One electron on the bare nuclei of C₂H₂ClF (SMILES F/C=C\Cl)

The 6 nuclei of C₂H₂ClF are fixed by this idealized Z-matrix, in bohr and degrees:
F1
C2 F1 2.55
C3 C2 2.5 F1 123
Cl4 C3 3.25 C2 124 F1 0
H5 C2 2.05 F1 111 C3 180
H6 C3 2.05 C2 124 F1 180
One nonrelativistic electron in ℝ³ has H = −½Δ − Σ Zᵢ/rᵢ in atomic units. We enclose the deepest levels of this ion, C₂H₂ClF³⁹⁺.

Bounds are rounded outwards (lower ones down, upper ones up). Percentages come from the printed numbers.

Near a nucleus Z, the other 5 attract by Φ + U₁ + U₂ + …, where the multipole Uₗ has the angular mean square (Mₗrˡ)²/(2l+1), so M₁ is the field. Its 1s level should be near e = −Z²/2 − Φ. Distances are shown rounded, but all sums use them unrounded.
F1: Φ = 6/2.55 + 6/4.44 + 17/5.73 + 1/3.80 + 1/6.33 ≈ 7.091, so e ≈ −47.591. The fields, 0.92 from C2, 0.52 from Cl4, 0.30 from C3, 0.069 from H5 and 1 more, combine to M₁ = 1.62; M₂ = 0.426 and M₃ = 0.145.
Cl4: Φ = 9/5.73 + 6/5.09 + 6/3.25 + 1/7.03 + 1/4.44 ≈ 4.962, so e ≈ −149.462. The fields, 0.57 from C3, 0.27 from F1, 0.23 from C2, 0.051 from H6 and 1 more, combine to M₁ = 1.06; M₂ = 0.236 and M₃ = 0.059.

Cutting space into disjoint balls and their exterior, with Neumann conditions, lowers every level. For a nucleus alone in a ball of radius d, the slopes of hydrogen's regular s and p solutions at Zd give floors, in units of Z²: Cl (d = 0.9) has its first two levels above −0.501×289 and −0.126×289; F (d = 1.2) has its first two levels above −0.501×81 and −0.136×81; C (d = 0.7) has no level under −0.522×36; H (d = 0.6) has no level under −2.557. In Cl4's ball the others attract by at most Σ Z/(distance − 0.9) ≈ 9/4.83 + 6/4.19 + 6/2.35 + 1/6.13 + 1/3.54, which rounds up to 6.3. The exterior's potential is harmonic, so it is lowest on some ball's surface. For each ball, here are that attraction, the floors under its first two levels, and the floor under the potential on its surface.
ball | others | first | second | surface
F1 | 10.7 | −51.3 | −21.8 | −18.2
C2 | 13.2 | −32.0 | – | −21.8
C3 | 13.5 | −32.3 | – | −22.1
Cl4 | 6.3 | −151.1 | −42.8 | −25.2
H6 (the worst H) | 12.2 | −14.8 | – | −13.9
So at most 2 levels lie under ρ = −42.8, set by Cl4's second level, and the ground energy is at least −151.1, against −800 for the united atom. The balls tried give no ρ a full hartree above the 1s levels of C, so those aren't enclosed.

With that count, Temple's lower bound lies about σ²/(−42.8 − e) under the energy of a trial function with variance σ². A plain 1s has σ² ≈ M₁²/Z² + 9M₂²/2Z⁴ + 45M₃²/Z⁶. The factor 1 + Σ Uₗ(1/(lZ²) + r/((l+1)Z)), over l ≤ L, cancels those multipoles and gains about 9M₁²/4Z⁴ + 15M₂²/2Z⁶ + 525M₃²/8Z⁸.
F1: σ² ≈ 1.62²/81 + 0.426²/1458 + 0.145²/11810 ≈ 0.033, and with every remainder bounded it is at most 0.033, costing 0.033/4.79 = 0.0069. Polarizing gains 0.00090 + 2.6×10⁻⁶ + 3.2×10⁻⁸, and leaves σ² ≤ 0.00017, 8.6×10⁻⁶, 6.2×10⁻⁶ for L = 1, 2, 3.
Cl4: σ² ≈ 1.06²/289 + 0.236²/18560 + 0.059²/536390 ≈ 0.0039, and with every remainder bounded it is at most 0.0039, costing 0.0039/107 = 3.6×10⁻⁵. Polarizing gains 3.0×10⁻⁵ + 1.7×10⁻⁸ + 3.3×10⁻¹¹, and leaves σ² ≤ 3.2×10⁻⁶, 1.4×10⁻⁸, 6.7×10⁻⁹ for L = 1, 2, 3.

Lehmann's method treats the 2 functions together: if (H−λ)(H−ρ) is negative on the span of m of them, m levels lie between λ and ρ. Terms between sites are bounded by Cauchy–Schwarz. This and Ritz's upper bounds take 0.1 s of interval arithmetic. The table has each level's enclosure without polarization, its widths before rounding as L grows, and the best enclosure.
level | near | L=0 | widths at L=1, 2, 3 | best | width/Φ
1 | Cl4 | [−149.462168, −149.462130] | 3×10⁻⁸, 1×10⁻¹⁰, 7×10⁻¹¹ | [−149.462161054, −149.462161053] | 2×10⁻⁸%
2 | F1 | [−47.5979, −47.5910] | 3×10⁻⁵, 2×10⁻⁶, 1×10⁻⁶ | [−47.591958, −47.591956] | 3×10⁻⁵%

To more digits F1's e is in [−47.5910541, −47.5910540], so level 2 lies between 0.000901 and 0.000904 below it. The balls' −151.1 was 1.1% too low.